The equation of state of the Kondo lattice model on the dimerized chain

Spin-½ electrons move on an infinite one-dimensional lattice with sites A and B in each cell. Each site i also has a localized spin ½, labelled i′. Each cell's bonds, with the far end's cell offset in brackets, are of two types:
  α (strong): A–B, with t = 1
  β (weak): B–A(1), with t = 0.8
Each site has two bonds.

  H = −Σ_bonds t T_ij + Σ_sites J_K S_i·S_i′,

with T_ij = Σ_σ (c†_iσ c_jσ + h.c.), n_i = n_i↑ + n_i↓ and S_i the spin at i. Here J_K = 1. Let e(n) be the ground-state energy per site at n electrons per site. What do bounds on it prove about the chemical potential, the charge gap at n = 1/2 and phase separation?

Bounds are rounded outwards (lower ones down, upper ones up), the lines' intercepts down and trial values Φ up; a tiny safety margin can shift even round values. Percentages come from the printed numbers.

Lower bounds come from Anderson's argument. In a symmetry-averaged state equivalent terms have equal means, so one cell of H − μ Σ n_i has the same mean as any cluster operator h with the same total coefficient for each type of term. That mean is at least the lowest level of h over all particle numbers. All sites are equivalent. The coefficients are optimized on the sites A0 B0 A1, and then on A0 B0 A1 B1 A2, there with T_ij and S_i·S_j allowed on further pairs, in 4 s a point. Sites are named by position, so B1 is site B of cell 1. Upper bounds are from matrix-product states of bond dimension up to 56. The gap between the two is given relative to the energy that the upper bound gains over uncorrelated sites, filled at random so as to minimize just the on-site terms.

At n = 1/2, with sites numbered from 1 as listed, the coefficients on three sites, at μ = −1.49, round to
  h = −T_12 − 0.8 T_23 + 0.55 S_1·S_1′ + 1.05 S_2·S_2′ + 0.4 S_3·S_3′ + 0.77 n_1 + 1.64 n_2 + 0.57 n_3.
With 0, 1, 2, … electrons the lowest levels are about 0.00, −0.566, −0.567, −0.12, 0.80, 2.84, 5.96. The proved minimum gives e ≥ [−0.5668 − 1.49]/2 = −1.0284. A separate certificate, not shown, has less rounded coefficients, and its own minimum over all particle numbers gives −1.0283.

The table's other lower bounds, including all those on 5 sites, come from separate certificates that are not shown. Unless stated otherwise, what follows uses the better lower bound in each row. Each certificate holds at every density, as a line of slope μ below e(n).
n | lower bound, 3 sites | lower bound, 5 sites | upper bound | uncorrelated sites | gap | the better bound's line
1/6 | −0.3835 | −0.3766 | −0.3648 | −0.1250 | 4.9% | −0.0001 − 2.259n
1/4 | −0.5752 | −0.5477 | −0.5289 | −0.1875 | 5.5% | −0.0832 − 1.858n
1/3 | −0.7668 | −0.6962 | −0.6756 | −0.2500 | 4.8% | −0.1266 − 1.709n
1/2 | −1.0283 | −0.9498 | −0.9266 | −0.3750 | 4.2% | −0.2868 − 1.326n
2/3 | −1.2606 | −1.1392 | −1.1022 | −0.5000 | 6.1% | −0.4966 − 0.964n
3/4 | −1.3208 | −1.2156 | −1.1712 | −0.5625 | 7.3% | −0.5706 − 0.86n
1 | −1.3903 | −1.3248 | −1.3039 | −0.7500 | 3.8% | −1.3248
7/6 | −1.3621 | −1.2757 | −1.2234 | −0.6250 | 8.7% | −1.9454 + 0.574n
5/4 | −1.3208 | −1.2156 | −1.1712 | −0.5625 | 7.3% | −2.2906 + 0.86n
Exactly, e(0) = 0 and e(2) = 0.

Since e is convex, its slopes on either side of n lie between those of any chords to a lower and a higher density. The best chords give:
  n = 1/6: μ ≥ (−0.3766 − 0)/(1/6) ≥ −2.26 and μ ≤ (−0.5289 + 0.3766)/(1/12) ≤ −1.82
  n = 1/4: μ ≥ (−0.5477 − 0)/0.25 ≥ −2.20 and μ ≤ (−0.6756 + 0.5477)/(1/12) ≤ −1.53
  n = 1/3: μ ≥ (−0.6962 + 0.3648)/(1/6) ≥ −1.99 and μ ≤ (−0.9266 + 0.6962)/(1/6) ≤ −1.38
  n = 1/2: μ ≥ (−0.9498 + 0.6756)/(1/6) ≥ −1.65 and μ ≤ (−1.1022 + 0.9498)/(1/6) ≤ −0.91
  n = 2/3: μ ≥ (−1.1392 + 0.9266)/(1/6) ≥ −1.28 and μ ≤ (−1.3039 + 1.1392)/(1/3) ≤ −0.49
  n = 3/4: μ ≥ (−1.2156 + 0.9266)/0.25 ≥ −1.16 and μ ≤ (−1.3039 + 1.2156)/0.25 ≤ −0.35
  n = 1: μ ≥ (−1.3248 + 1.1712)/0.25 ≥ −0.62 and μ ≤ (−1.2234 + 1.3248)/(1/6) ≤ 0.61
  n = 7/6: μ ≥ (−1.2757 + 1.3039)/(1/6) ≥ 0.16 and μ ≤ (−1.1712 + 1.2757)/(1/12) ≤ 1.26
  n = 5/4: μ ≥ (−1.2156 + 1.3039)/0.25 ≥ 0.35 and μ ≤ (0 + 1.2156)/0.75 ≤ 1.63
The charge gap at n = 1/2, the jump of the slope, is at most −0.91 + 1.65 = 0.74. Chords cannot show that it is positive.

If two densities coexist, e is linear between them. That rules out these pairs, and any that enclose them:
  0 and 1/3: mixed with weights 1/2 and 1/2, they have energy at least −0.3481, but e(1/6) ≤ −0.3648;
  1/6 and 1/2: mixed with weights 1/2 and 1/2, they have energy at least −0.6632, but e(1/3) ≤ −0.6756;
  1/3 and 2/3: mixed with weights 1/2 and 1/2, they have energy at least −0.9177, but e(1/2) ≤ −0.9266;
  1/2 and 1: mixed with weights 1/2 and 1/2, they have energy at least −1.1373, but e(3/4) ≤ −1.1712;
  3/4 and 7/6: mixed with weights 2/5 and 3/5, they have energy at least −1.2517, but e(1) ≤ −1.3039;
  7/6 and 2: mixed with weights 9/10 and 1/10, they have energy at least −1.1482, but e(5/4) ≤ −1.1712.

At a given μ the density minimizes e − μn. A line a + sn and a trial value Φ of e − μn then require a + (s − μ)n ≤ Φ.
  At μ = −1.6 the state with n = 1/3 reaches −0.1422, so n ≥ (−0.1422 + 0.0832)/(−1.858 + 1.6) ≥ 0.22 and n ≤ (−0.1422 + 0.2868)/(−1.326 + 1.6) ≤ 0.53.
  At μ = −1 the state with n = 2/3 reaches −0.4355, so n ≥ (−0.4355 + 0.2868)/(−1.326 + 1) ≥ 0.45 and n ≤ (−0.4355 + 1.3248)/(0 + 1) ≤ 0.89.
  At μ = −0.4 the state with n = 1 reaches −0.9039, so n ≥ (−0.9039 + 0.5706)/(−0.86 + 0.4) ≥ 0.72 and n ≤ (−0.9039 + 1.3248)/(0 + 0.4) ≤ 1.06.
  At μ = 0.2 the state with n = 1 reaches −1.5039, so n ≥ (−1.5039 + 1.3248)/(0 − 0.2) ≥ 0.89 and n ≤ (−1.5039 + 1.9454)/(0.574 − 0.2) ≤ 1.19.